Bottom of the lowest band, from local energies, in a base-centred orthorhombic lattice with space group Ccc2

A particle in the infinite continuum has H = −∇² + V, where

V = 1.5 C₁ + C₂ + 0.8 C₃
C₁ = cos x cos y
C₂ = sin x sin y cos z
C₃ = sin 2z

The coordinates are the phases bᵢ·r of the conventional cell's reciprocal basis, so ∇² = ∂x² + 1.5∂y² + 2∂z², with energies in units of ħ²b₁²/2m. Reciprocal vectors G = (h, j, l) have integer entries with h + j even, and |G|² = h² + 1.5j² + 2l². Bound the least energy E₀, which is measured from V's mean.

Bounds and percentage ranges are rounded outwards (lower limits down, upper ones up). Percentages come from the printed numbers.

Term by term V ≥ −(1.5×1 + 1×1 + 0.8×1) = −3.3, and subdividing the cell proves V ≥ v = −2.31. To improve on E₀ ≥ −2.31, write H = (∇ + ∇S)†·(∇ + ∇S) + ε, with S real and periodic. Here ε = V + ∇²S − |∇S|² is the local energy of exp(−S). The first term is nonnegative and annihilates exp(−S), so min ε ≤ E₀ ≤ max ε (Barta).

Build S from C₁, C₂ and C₃. Each symmetrized wave C below has −∇²C = tC, so its coefficient in ∇Cᵢ·∇Cⱼ is that in CᵢCⱼ times (tᵢ + tⱼ − t)/2.

wave | t | size at most
C₁ | 2.5 | 1
C₂ | 4.5 | 1
C₃ | 8 | 1
C₄ = cos 2x | 4 | 1
C₅ = sin x sin y sin z | 4.5 | 1
C₆ = cos 2y | 6 | 1
C₇ = cos 2z | 8 | 1
C₈ = cos 2x cos 2y | 10 | 1
C₉ = cos x cos y sin 2z | 10.5 | 1
C₁₀ = sin 2x sin 2y cos z | 12 | 1
C₁₁ = cos 2x cos 2z | 12 | 1
C₁₂ = cos 2y cos 2z | 14 | 1
C₁₃ = cos 2x cos 2y cos 2z | 18 | 1
C₁₄ = sin x sin y sin 3z | 20.5 | 1
C₁₅ = cos 4z | 32 | 1

C₁² = 1/4 + (1/4) C₄ + (1/4) C₆ + (1/4) C₈, so |∇C₁|² = 5/8 + (1/8) C₄ − (1/8) C₆ − (5/8) C₈
C₁C₂ = (1/4) C₁₀, so ∇C₁·∇C₂ = −(5/8) C₁₀
C₁C₃ = C₉, so ∇C₁·∇C₃ = 0
C₂² = 1/8 − (1/8) C₄ − (1/8) C₆ + (1/8) C₇ + (1/8) C₈ − (1/8) C₁₁ − (1/8) C₁₂ + (1/8) C₁₃, so |∇C₂|² = 9/16 − (5/16) C₄ − (3/16) C₆ + (1/16) C₇ − (1/16) C₈ + (3/16) C₁₁ + (5/16) C₁₂ − (9/16) C₁₃
C₂C₃ = (1/2) C₅ + (1/2) C₁₄, so ∇C₂·∇C₃ = 2 C₅ − 2 C₁₄
C₃² = 1/2 − (1/2) C₁₅, so |∇C₃|² = 4 + 4 C₁₅

For S = s₁C₁ + s₂C₂ + s₃C₃, ε has mean −0.625 s₁² − 0.5625 s₂² − 4 s₃², and its terms include C₁ times 1.5 − 2.5 s₁, C₂ times 1 − 4.5 s₂ and C₃ times 0.8 − 8 s₃.

The coefficients 0.6, 2/9 and 0.1 would make ∇²S cancel V. Tuned for a term-by-term estimate, S = 0.6 C₁ + 0.22 C₂ + 0.1 C₃ gives
ε = −0.292225 + 0.01 C₂ − 0.029875 C₄ − 0.088 C₅ + 0.054075 C₆ − 0.003025 C₇ + 0.228025 C₈ + 0.165 C₁₀ − 0.009075 C₁₁ − 0.015125 C₁₂ + 0.027225 C₁₃ + 0.088 C₁₄ − 0.04 C₁₅.
The waves add up to at most 0.7575 in size, so E₀ ≥ −1.050.

Tuned for the true minimum, S = 0.47 C₁ + 0.17 C₂ + 0.096 C₃ gives
ε = −0.19118275 + 0.325 C₁ + 0.235 C₂ + 0.032 C₃ − 0.01858125 C₄ − 0.06528 C₅ + 0.03303125 C₆ − 0.00180625 C₇ + 0.13986875 C₈ + 0.099875 C₁₀ − 0.00541875 C₁₁ − 0.00903125 C₁₂ + 0.01625625 C₁₃ + 0.06528 C₁₄ − 0.036864 C₁₅.
Subdivision proves −0.513 ≤ ε ≤ 0.36 everywhere.

Since min ε is concave in S, it can be maximized numerically, and then proved by subdivision. The listed waves join S in order of their terms' sizes in the last ε above. The shortfall is measured from the upper end of −0.2804 ≤ E₀ ≤ −0.2803, which Ritz's method and a Schur complement give in 473 fully symmetric functions (the ground state is positive, so it has that symmetry).

waves in S | rounded coefficients of C₁, C₂, C₃ | E₀ ≥ | relative shortfall | time
C₁, C₂ and C₃ | 0.47, 0.17, 0.095 | −0.513 | 83% | 0.1 s
+ C₈, C₁₀ | 0.51, 0.17, 0.096 | −0.446 | 59% | 0.1 s
+ C₅, C₁₄, C₁₅ | 0.56, 0.20, 0.100 | −0.351 | 25% | 0.3 s
+ C₄, C₆, C₇, C₉, C₁₁, C₁₂, C₁₃ | 0.56, 0.21, 0.100 | −0.315 | 12% | 1.5 s
+ 15 more from the previous row's ε | 0.57, 0.21, 0.100 | −0.293 | 4.5% | 1.1 s

The dual of the first row minimizes the energy over densities subject only to the uncertainty relation ⟨−∇²⟩ ≥ (25/16) ⟨C₁⟩²/⟨5/8 + (1/8) C₄ − (1/8) C₆ − (5/8) C₈⟩ and those for other mixtures of C₁, C₂ and C₃. These means are uncertified:

mean of | relaxed density | ground state
C₁ | −0.44 | −0.27
C₂ | −0.049 | −0.047
C₃ | −0.19 | −0.10
−∇² | 0.34 | 0.26

Second-order perturbation theory gives −1.5²×(1/4)/2.5 − 1²×(1/8)/4.5 − 0.8²×(1/2)/8 ≈ −0.2928, which is provably too low, by 4.4% to 4.5% of |E₀|.